A Robin wall in a linear-plus-cubic potential

(a) A particle on x > 0, with ψ′(0) = −2ψ(0), has H = −d²/dx² + V with V = x³/2 + 2x (ħ²/2m = 1). Enclose its lowest energy E₀.
(b) As in (a), with V = 4x³ + 2x.

Bounds are rounded outwards (lower ones down, upper ones up). Gaps and percentages come from the rounded numbers as printed.

(a) The energy is ∫(ψ′² + Vψ²) − 2ψ(0)². Completing the square with any W gives ∫((ψ′ + Wψ)² + Uψ²), with U = V + W′ − W², plus a boundary term. The boundary term is (W(0) − 2)ψ(0)², so W(0) = 2 gives E₀ ≥ inf U.

For W = 2, U = x³/2 + 2x − 4, and
  U + 4 = x³/2 + 2x ≥ 0
so E₀ ≥ −4.

With W = 2 + ax, inf U is largest near a = 0.493. For W = 2 + x/2, U = x³/2 + 2x + 1/2 − (x²/4 + 2x + 4), and
  U + 379/108 = x³/2 − x²/4 + 1/108 = (x − 1/3)²(x/2 + 1/12) ≥ 0
so E₀ ≥ −379/108 > −3.5093.

Upper bound. In this form of the energy a trial state needs no condition at 0. Take ψ = (1 + 13x/12)φ with φ = e^(−3x), so that ψ′/φ = −13x/4 − 23/12. Averaging over the normalized φ², ⟨xⁿ⁺¹⟩/⟨xⁿ⟩ = (n + 1)/6, so ⟨x⟩ = 1/6, ⟨x²⟩ = 1/18, ⟨x³⟩ = 1/36, ⟨x⁴⟩ = 1/54 and ⟨x⁵⟩ = 5/324. Then
  norm = ⟨169x²/144 + 13x/6 + 1⟩ = 169/2592 + 13/36 + 1 = 3697/2592
  kinetic = ⟨169x²/16 + 299x/24 + 529/144⟩ = 169/288 + 299/144 + 529/144 = 1825/288
  potential = ⟨169x⁵/288 + 13x⁴/12 + 205x³/72 + 13x²/3 + 2x⟩ = 845/93312 + 13/648 + 205/2592 + 13/54 + 1/3 = 63665/93312
Also ψ(0)²/∫φ² = 6, so E₀ ≤ (1825/288 + 63665/93312 − 12)/(3697/2592) < −3.4921.

So −3.5093 ≤ E₀ ≤ −3.4921, a gap of 3.4% of the height above the sum of min V and the bare contact level (0.506). Numerically (uncertified) E₀ ≈ −3.49438. On the same scale the lower bounds −4.0000 and −3.5093 miss it by 100% and 2.9%, and the upper by 0.45%.

(b) The boundary term is (W(0) − 2)ψ(0)², so W(0) = 2 gives E₀ ≥ inf U.

For W = 2, U = 4x³ + 2x − 4, and
  U + 4 = 4x³ + 2x ≥ 0
so E₀ ≥ −4.

With W = 2 + ax, inf U is largest near a = 0.618. For W = 2 + 2x/3, U = 4x³ + 2x + 2/3 − (4x²/9 + 8x/3 + 4), and
  U + 139/40 = 4x³ − 4x²/9 − 2x/3 + 17/120 = 4x(x − 1/3)² + (20/9)(x − 1/4)² + 1/360 ≥ 0
so E₀ ≥ −139/40 = −3.475.

Upper bound. Take ψ = (1 + 7x/4)φ with φ = e^(−7x/2), so that ψ′/φ = −49x/8 − 7/4. Averaging over the normalized φ², ⟨xⁿ⁺¹⟩/⟨xⁿ⟩ = (n + 1)/7, so ⟨x⟩ = 1/7, ⟨x²⟩ = 2/49, ⟨x³⟩ = 6/343, ⟨x⁴⟩ = 24/2401 and ⟨x⁵⟩ = 120/16807. Then
  norm = ⟨49x²/16 + 7x/2 + 1⟩ = 1/8 + 1/2 + 1 = 13/8
  kinetic = ⟨2401x²/64 + 343x/16 + 49/16⟩ = 49/32 + 49/16 + 49/16 = 245/32
  potential = ⟨49x⁵/4 + 14x⁴ + 81x³/8 + 7x² + 2x⟩ = 30/343 + 48/343 + 243/1372 + 2/7 + 2/7 = 1339/1372
Also ψ(0)²/∫φ² = 7, so E₀ ≤ (245/32 + 1339/1372 − 14)/(13/8) < −3.303.

So −3.475 ≤ E₀ ≤ −3.303, a gap of 25% of the height above the sum of min V and the bare contact level (0.677). Numerically (uncertified) E₀ ≈ −3.3230. On the same scale the lower bounds −4.000 and −3.475 miss it by 100% and 22%, and the upper by 3.0%.